Weighted cluster bounds for the pair-hopping model on the two-leg ladder at n = 1

Spin-½ electrons move on an infinite one-dimensional lattice with sites A and B in each cell. Each cell's bonds, with the far end's cell offset in brackets, are of two types:
  α (legs): A–A(1), B–B(1)
  β (rungs): A–B
Each site has three bonds.

  H = Σ_bonds [−t T_ij − W P_ij] + Σ_sites (U/2) q_i²,

with T_ij = Σ_σ (c†_iσ c_jσ + h.c.), q_i = n_i − 1 and P_ij = c†_i↑ c†_i↓ c_j↓ c_j↑ + h.c. Here t = 1, W = 2 and U = 2. There is n = 1 electron per site, and e is the ground-state energy per site. How well do clusters of 2 to 8 sites bound e from below?

Bounds are rounded outwards (lower ones down, upper ones up), and levels are rounded down unless marked “about”. Unless stated otherwise, gaps and percentages come from the printed numbers.

Single bonds. Sharing each site's terms equally among its bonds writes H as a sum of two-site operators h.
  α, 2 per cell: h = −T_12 − 2 P_12 + (1/3)(q_1² + q_2²). Its covalent and even ionic singlets form [[0, −2], [−2, −4/3]]. With N = 0 to 4 electrons the lowest levels are 2/3, −2/3, −2/3 − (2/3)√10 ≥ −2.7749, −2/3 and 2/3.
  β, 1 per cell: the same h as α.
The minima add, so e ≥ [2 × (−2.7749) − 2.7749]/2 ≥ −4.1624.

Upper bounds come from trial states. Uncorrelated sites, filled at random so as to minimize just the on-site terms, have energy 0. A BCS state (on-site pair amplitudes up to 0.28) gives e ≤ −1.3714. Matrix-product states of bond dimension 16, 40 and 100 give e ≤ −1.4292, −1.4979 and −1.5063. A gap is the distance from a lower bound to −1.5063, relative to the energy 1.5063 gained over the uncorrelated sites.

Anderson's clusters. Averaging a ground state over the lattice's symmetries keeps its energy and gives equivalent terms equal means. All sites are equivalent. So if a cluster operator h has the same total coefficient, for each type of term, as one cell of H, then 2e = ⟨h⟩, which is at least the lowest level λ of h over all sectors of particle number and Sᶻ. Particle–hole symmetry makes a chemical potential unnecessary. A cluster's means refer to the lowest state of h, or to a mixture if there are several. The table gives the lower bound on e when each total is shared equally, and when the shares are optimized. Sites are named by position, so B1 is site B of cell 1.
row | sites | shape | bonds | largest sector | equal weights | optimized | gap | seconds
(a) | A0 B0 A1 | path | 1α 1β | 9 | −2.9024 | −2.7752 | 84% | <0.1
(b) | A0 B0 A1 B1 | 4-ring | 2α 2β | 36 | −2.6310 | −2.6310 | 75% | <0.1
(c) | A0 A1 B1 A2 | star | 2α 1β | 36 | −1.9405 | −1.9361 | 29% | <0.1
(d) | A0 B0 A1 B1 A2 | 4-ring, one dangling site | 3α 2β | 100 | −1.9967 | −1.8211 | 21% | 0.2
(e) | A0 B0 A1 B1 A2 B2 | two 4-rings | 4α 3β | 400 | −1.9825 | −1.8094 | 20% | 0.2
(f) | A0 B0 A1 B1 A2 B2 A3 | two 4-rings, one dangling site | 5α 3β | 1225 | −1.8179 | −1.6948 | 13% | 2
(g) | A0 B0 A1 B1 A2 B2 A3 B3 | three 4-rings | 6α 4β | 4900 | −1.7998 | −1.6252 | 7.9% | 3
With equal weights (d) and (e) each lose to some smaller cluster. Optimized, (f) with 7 sites beats every equal-weight row. At equal size, optimized (c) beats (b) despite having fewer bonds.

Number the sites as listed, from 1. Row (a) has bonds α 13, β 12. Its optimized weights round to
  h = −2 T_13 − T_12 − 4 P_13 − 2 P_12 + 0.57 q_1² + 0.19 q_2² + 1.24 q_3².
With 0, 1, 2, … electrons the lowest levels are about 2.00, −1.08, −5.550, −5.551, −5.550, −1.08, 2.00. The proved minimum gives e ≥ −5.5515/2 ≥ −2.7758. A separate certificate, not shown, has less rounded coefficients, and its own minimum over all particle numbers gives −2.7752.

Row (d) has bonds α 13 24 35, β 12 34. Its optimized weights round to
  h = −0.99 T_13 − 0.24 T_24 − 0.77 T_35 − 0.27 T_12 − 0.73 T_34 − 1.97 P_13 − 0.21 P_24 − 1.82 P_35 − 0.27 P_12 − 1.73 P_34 + 0.51 q_1² − 0.14 q_2² + 0.53 q_3² + 0.49 q_4² + 0.61 q_5².
The levels are about 2.00, −0.005, −2.94, −3.30, −3.642, −3.642, −3.642, −3.30, −2.94, −0.005, 2.00. The proved minimum gives e ≥ −3.6423/2 ≥ −1.8212. A separate certificate with less rounded coefficients gives −1.8211.

Row (e) has bonds α 13 24 35 46, β 12 34 56. Its optimized weights round to
  h = −2(T_13 + T_24 + T_35 + T_46)/4 − 0.29(T_12 + T_56)/2 − 0.71 T_34 − 4(P_13 + P_24 + P_35 + P_46)/4 − 0.02(P_12 + P_56)/2 − 1.98 P_34 + 0.67(q_1² + q_2² + q_5² + q_6²)/4 + 1.33(q_3² + q_4²)/2.
The levels are about 2.00, 0.27, −2.08, −2.49, −3.32, −3.43, −3.619, −3.43, −3.32, −2.49, −2.08, 0.27, 2.00. The proved minimum gives e ≥ −3.6188/2 = −1.8094.

Row (g) has bonds α 13 24 35 46 57 68, β 12 34 56 78. In its certificate, h is the sum over rows of the coefficient times the average of the operators.
operators | equal share | mean at equal shares (uncertified) | optimized coefficient, rounded
T_ij on α bonds, total −2:
  T_13, T_24, T_57, T_68 | 2/3 | 1.26 | −1.04
  T_35, T_46 | 1/3 | 0.83 | −0.96
T_ij on β bonds, total −1:
  T_12, T_78 | 1/2 | 0.75 | −0.19
  T_34, T_56 | 1/2 | 0.24 | −0.81
q_i², total 2:
  q_1², q_2², q_7², q_8² | 1/2 | 0.72 | 0.54
  q_3², q_4², q_5², q_6² | 1/2 | 0.71 | 1.46
P_ij on α bonds, total −4:
  P_13, P_24, P_57, P_68 | 2/3 | 0.48 | −1.95
  P_35, P_46 | 1/3 | 0.30 | −2.05
P_ij on β bonds, total −2:
  P_12, P_78 | 1/2 | 0.36 | 0.2
  P_34, P_56 | 1/2 | 0.26 | −2.2
The levels are about 2.00, 0.69, −1.20, −1.61, −2.65, −2.85, −3.17, −3.217, −3.253, −3.217, −3.17, −2.85, −2.65, −1.61, −1.20, 0.69, 2.00. The proved minimum gives e ≥ −3.2526/2 = −1.6263. A separate certificate with less rounded coefficients gives −1.6252. Equal weights let ⟨T_12⟩ exceed ⟨T_34⟩ by 0.51, and the optimum brings both to about 0.46.

Reweighting (g) gains 0.1746, or 59% of its gap at equal weights. By the unrounded bounds of separate runs, reweighting only T_ij gives 40% of that gain, only P_ij gives 26% and only q_i² gives under 1%. Reweighting all but T_ij gives 60%, all but P_ij gives 61% and all but q_i² gives 93%.

The gap 0.1189 of (g) splits among the terms of H by the difference of their uncertified means:
term | coefficient per site | mean in the bound | in the best trial state | part of the gap
T_ij on α bonds | −1 | 1.049 | 0.841 | 0.208
T_ij on β bonds | −0.5 | 0.456 | 0.686 | −0.115
q_i² | 1 | 0.703 | 0.728 | 0.025
P_ij on α bonds | −2 | 0.385 | 0.345 | 0.080
P_ij on β bonds | −1 | 0.282 | 0.361 | −0.079

Result: −1.6252 ≤ e ≤ −1.5063, a gap of 7.9%. The lower bound comes from the separate certificate for row (g). The best mean-field energy found, −1.3714, is too high by 0.1349 to 0.2538.